Overlapping pair projectors on a graph of six sites and seven bonds

Each site has d states, and Pᵢⱼ projects two sites on the pair state (i,j) = Σₖ|kk⟩/√d. Enclose the lowest eigenvalue E₀ of
  (a) H = −P₁₂ − 2P₂₃ − 2P₂₄ − 2P₃₄ − 2P₃₅ − 2P₄₅ − P₅₆, with d = 3
  (b) H = −P₁₂ − P₂₃ − P₂₄ − P₃₄ − P₃₅ − P₄₅ − P₅₆, with d = 3
  (c) H = −3P₁₂ − P₂₃ − P₂₄ − 3P₃₄ − P₃₅ − P₄₅ − 3P₅₆, with d = 5

Bounds, including intermediate ones, are rounded outwards (lower ones down, upper ones up). Percentages come from the rounded numbers as printed.

(a) Giving each term its own lowest eigenvalue, E₀ ≥ −12. Two projectors that share a site obey PP′P = P/d², so their ranges overlap by 1/d. Divide each bond's coupling into weights w for its two ends. Around one site, Σ wP is then at most the top eigenvalue of the Gram matrix with diagonal w and other entries √(ww′)/d. That matrix is diagonal plus rank one, so a number λ, no less than any w, is at least that eigenvalue if Σ w/(dλ − (d − 1)w) ≤ 1. Split −H into the left sides of
  P₁₂ + P₂₃ + P₂₄ ≤ 5/3, as 1/3 + 1/3 + 1/3 = 1
  P₂₃ + P₃₄ + P₃₅ ≤ 5/3, as 1/3 + 1/3 + 1/3 = 1
  P₂₄ + P₃₄ + P₄₅ ≤ 5/3, as 1/3 + 1/3 + 1/3 = 1
  P₃₅ + P₄₅ + P₅₆ ≤ 5/3, as 1/3 + 1/3 + 1/3 = 1
So E₀ ≥ −20/3 ≥ −6.6667.

For an upper bound, take a + b + c with a = (1,2)(3,4)(5,6), b = (1,6)(2,3)(4,5), c = (1,6)(2,4)(3,5). Two such products, drawn together, form loops, and overlap by d^(loops − pairs). Pᵢⱼ multiplies that by 1 if i and j are an odd number of steps apart on a loop, by 1/d if an even number, and by 1/d² if on different loops. So
  ⟨a|H|a⟩ = −(4 + 8/9) = −44/9
  ⟨a|b⟩ = 1/9, ⟨a|H|b⟩ = −(1/9)(8 + 4/3) = −28/27
  ⟨a|c⟩ = 1/9, ⟨a|H|c⟩ = −(1/9)(8 + 4/3) = −28/27
  ⟨b|H|b⟩ = −(4 + 8/9) = −44/9
  ⟨b|c⟩ = 1/3, ⟨b|H|c⟩ = −(1/3)(8 + 2/3 + 2/9) = −80/27
  ⟨c|H|c⟩ = −(4 + 8/9) = −44/9
and ⟨H⟩ = [−44/9 + 2·(−28/27) + 2·(−28/27) − 44/9 + 2·(−80/27) − 44/9]/[1 + 2·(1/9) + 2·(1/9) + 1 + 2·(1/3) + 1] = −668/111 ≤ −6.0180.

Hence −6.6667 ≤ E₀ ≤ −6.0180, a gap of 14% of the trial energy's depth below the spectrum's mean (at −4/3). Numerically (uncertified) E₀ ≈ −6.2929, so the lower bound has 58% of the slack.

(b) Term by term, E₀ ≥ −7. Split −H into the left sides of
  P₁₂ + (1/2)P₂₃ + (1/2)P₂₄ ≤ 1.21, as 1/1.63 + 0.5/2.63 + 0.5/2.63 ≤ 0.9938
  (1/2)P₂₃ + (1/2)P₃₄ + (1/2)P₃₅ ≤ 5/6, as 0.5/1.5 + 0.5/1.5 + 0.5/1.5 = 1
  (1/2)P₂₄ + (1/2)P₃₄ + (1/2)P₄₅ ≤ 5/6, as 0.5/1.5 + 0.5/1.5 + 0.5/1.5 = 1
  (1/2)P₃₅ + (1/2)P₄₅ + P₅₆ ≤ 1.21, as 0.5/2.63 + 0.5/2.63 + 1/1.63 ≤ 0.9938
So E₀ ≥ −613/150 ≥ −4.0867.

For an upper bound, take 3a + b + c with a = (1,2)(3,4)(5,6), b = (1,2)(3,5)(4,6), c = (1,3)(2,4)(5,6). So
  ⟨a|H|a⟩ = −(3 + 4/9) = −31/9
  ⟨a|b⟩ = 1/3, ⟨a|H|b⟩ = −(1/3)(4 + 1/3 + 2/9) = −41/27
  ⟨a|c⟩ = 1/3, ⟨a|H|c⟩ = −(1/3)(4 + 1/3 + 2/9) = −41/27
  ⟨b|H|b⟩ = −(2 + 5/9) = −23/9
  ⟨b|c⟩ = 1/9, ⟨b|H|c⟩ = −(1/9)(5 + 2/3) = −17/27
  ⟨c|H|c⟩ = −(2 + 5/9) = −23/9
and ⟨H⟩ = [9·(−31/9) + 6·(−41/27) + 6·(−41/27) − 23/9 + 2·(−17/27) − 23/9]/[9 + 6·(1/3) + 6·(1/3) + 1 + 2·(1/9) + 1] = −1501/411 ≤ −3.6520.

Hence −4.0867 ≤ E₀ ≤ −3.6520, a gap of 15% of the trial energy's depth below the spectrum's mean (at −7/9). Numerically E₀ ≈ −3.8426, so the lower bound has 56% of the slack.

(c) Term by term, E₀ ≥ −13. Split −H into the left sides of
  3P₁₂ + (1/2)P₂₃ + (1/2)P₂₄ ≤ 3.05, as 3/3.25 + 0.5/13.25 + 0.5/13.25 ≤ 0.9986
  (1/2)P₂₃ + (3/2)P₃₄ + (1/2)P₃₅ ≤ 1.57, as 0.5/5.85 + 1.5/1.85 + 0.5/5.85 ≤ 0.9818
  (1/2)P₂₄ + (3/2)P₃₄ + (1/2)P₄₅ ≤ 1.57, as 0.5/5.85 + 1.5/1.85 + 0.5/5.85 ≤ 0.9818
  (1/2)P₃₅ + (1/2)P₄₅ + 3P₅₆ ≤ 3.05, as 0.5/13.25 + 0.5/13.25 + 3/3.25 ≤ 0.9986
So E₀ ≥ −9.24.

For an upper bound, take 4a + b with a = (1,2)(3,4)(5,6), b = (1,2)(3,5)(4,6). So
  ⟨a|H|a⟩ = −(9 + 4/25) = −229/25
  ⟨a|b⟩ = 1/5, ⟨a|H|b⟩ = −(1/5)(10 + 1/5 + 2/25) = −257/125
  ⟨b|H|b⟩ = −(4 + 9/25) = −109/25
and ⟨H⟩ = [16·(−229/25) + 8·(−257/125) − 109/25]/[16 + 8·(1/5) + 1] ≤ −8.9982.

Hence −9.24 ≤ E₀ ≤ −8.9982, a gap of 2.9% of the trial energy's depth below the spectrum's mean (at −13/25).